Bound states of a network with nine attractive vertices and four leads

The wires are AC, AD, BF, DE, DF, GH, HI, IK, JL of length 1; AB, EG, IJ of length 2. Half-infinite leads start at A, D (two of them) and L. A continuous ψ has the energy ∫ψ′² + Σαψ(vertex)², with α = −1 at B, D, E, F, G, H, I, J and L; α = 0 at A, C and K. Count the levels λ = −κ² below the continuum, and bound them.

Bounds on λ and κ are rounded outwards (lower ones down, upper ones up), and for the supersolution κ coth κℓ is rounded down and κ/sinh κℓ up. Percentages and factors come from the printed bounds, and are rounded up.

For given vertex values, named after the vertices, the least energy is approached with ψ linear on the wires and nearly constant on the leads:

5A²/2 + B²/2 + C² + 2D² + E²/2 + F² + G²/2 + H² + 3I²/2 + J²/2 + K² − AB − 2AC − 2AD − 2BF − 2DE − 2DF − EG − 2GH − 2HI − IJ − 2IK − 2JL
= (C − A)² + (K − I)² + (3/2)(A − B/3 − 2D/3)² + (1/3)(B − D − 3F)² − 2(F + D)² + 3(D − E/3)² + (1/6)(E − 3G)² − (G + H)² + 2(H − I/2)² + (1/2)(J − I − 2L)² − (1/2)(I + 2L)².

With three negative squares, there are exactly three negative levels. Only eleven squares appear, so there is also a bounded solution at exactly zero energy.

Cutting every wire at its midpoint lowers all levels, and forcing ψ = 0 at a vertex's neighbours raises the lowest. Either way, each attractive vertex is left at the centre of a star, whose κ solves one equation.

vertex | cut star | pinned star
B, E, G, J | κ[tanh(κ/2) + tanh(κ)] = 1, κ ≤ 0.888 | unbound: Σ1/ℓ = 3/2 ≥ 1
D | κ[2 + 3 tanh(κ/2)] = 1, κ ≤ 0.389 | unbound: Σ1/ℓ = 3 ≥ 1
F, H | κ[2 tanh(κ/2)] = 1, κ ≤ 1.044 | unbound: Σ1/ℓ = 2 ≥ 1
I | κ[2 tanh(κ/2) + tanh(κ)] = 1, κ ≤ 0.745 | unbound: Σ1/ℓ = 5/2 ≥ 1
L | κ[1 + tanh(κ/2)] = 1, κ ≤ 0.739 | unbound: Σ1/ℓ = 1 ≥ 1

So λ₁ ≥ −1.09. No pinned star binds, though the network does.

For given vertex values, the least energy plus κ²∫ψ² is a quadratic form. Its matrix Q has the diagonal α + κ×(leads) + Σκ coth κℓ and the off-diagonals −κ/sinh κℓ. At κ = 0.83, (κ coth κℓ, κ/sinh κℓ) is (1.219, 0.894) for ℓ = 1; (0.892, 0.328) for ℓ = 2. Rounded down and applied to (3, 9, 3, 7, 20, 10, 47, 51, 34, 34, 25, 29), Q gives

A: 4.160×3 − 0.328×9 − 0.894×(3 + 7) = 0.588
B: 1.111×9 − 0.328×3 − 0.894×10 = 0.075
C: 1.219×3 − 0.894×3 = 0.975
D: 4.317×7 − 0.894×(3 + 20 + 10) = 0.717
E: 1.111×20 − 0.894×7 − 0.328×47 = 0.546
F: 1.438×10 − 0.894×(9 + 7) = 0.076
G: 1.111×47 − 0.328×20 − 0.894×51 = 0.063
H: 1.438×51 − 0.894×(47 + 34) = 0.924
I: 2.330×34 − 0.894×(51 + 25) − 0.328×34 = 0.124
J: 1.111×34 − 0.328×34 − 0.894×29 = 0.696
K: 1.219×25 − 0.894×34 = 0.079
L: 1.049×29 − 0.894×34 = 0.025

Such a positive vector with no negative row (a supersolution) makes Q positive semidefinite, so λ₁ ≥ −0.6889. In general Q has one negative pivot for each level below −κ². Take the pivots from A to L.

At κ = 0.823 they are 4.14, 1.08, 1.02, 4.06, 0.905, 0.404, 0.968, 0.604, 0.991, 0.993, 0.318, 0.0052, and at 0.822 the negative one is L's −0.014, so −0.6774 ≤ λ₁ ≤ −0.6756.
At κ = 0.722 they are 3.87, 0.941, 0.942, 3.67, 0.745, 0.061, 0.549, −0.201, 6.34, 0.955, 1.03, 0.0045, and at 0.721 the negative ones are H's −0.26 and L's −0.0032, so −0.5213 ≤ λ₂ ≤ −0.5198.
At κ = 0.676 they are 3.74, 0.883, 0.908, 3.49, 0.674, −0.121, 0.912, 0.352, −0.377, 1.29, 2.77, 0.00073, and at 0.675 the negative ones are F's −0.12, I's −0.44 and L's −0.0070, so −0.4570 ≤ λ₃ ≤ −0.4556.

Against those upper bounds, κ² of the deepest cut stars overstates the binding energies by at most 62%, a factor of 2.1 and 74%, and the supersolution, with κ set just above the numerical ground state's, overstates the first by at most 2.0%.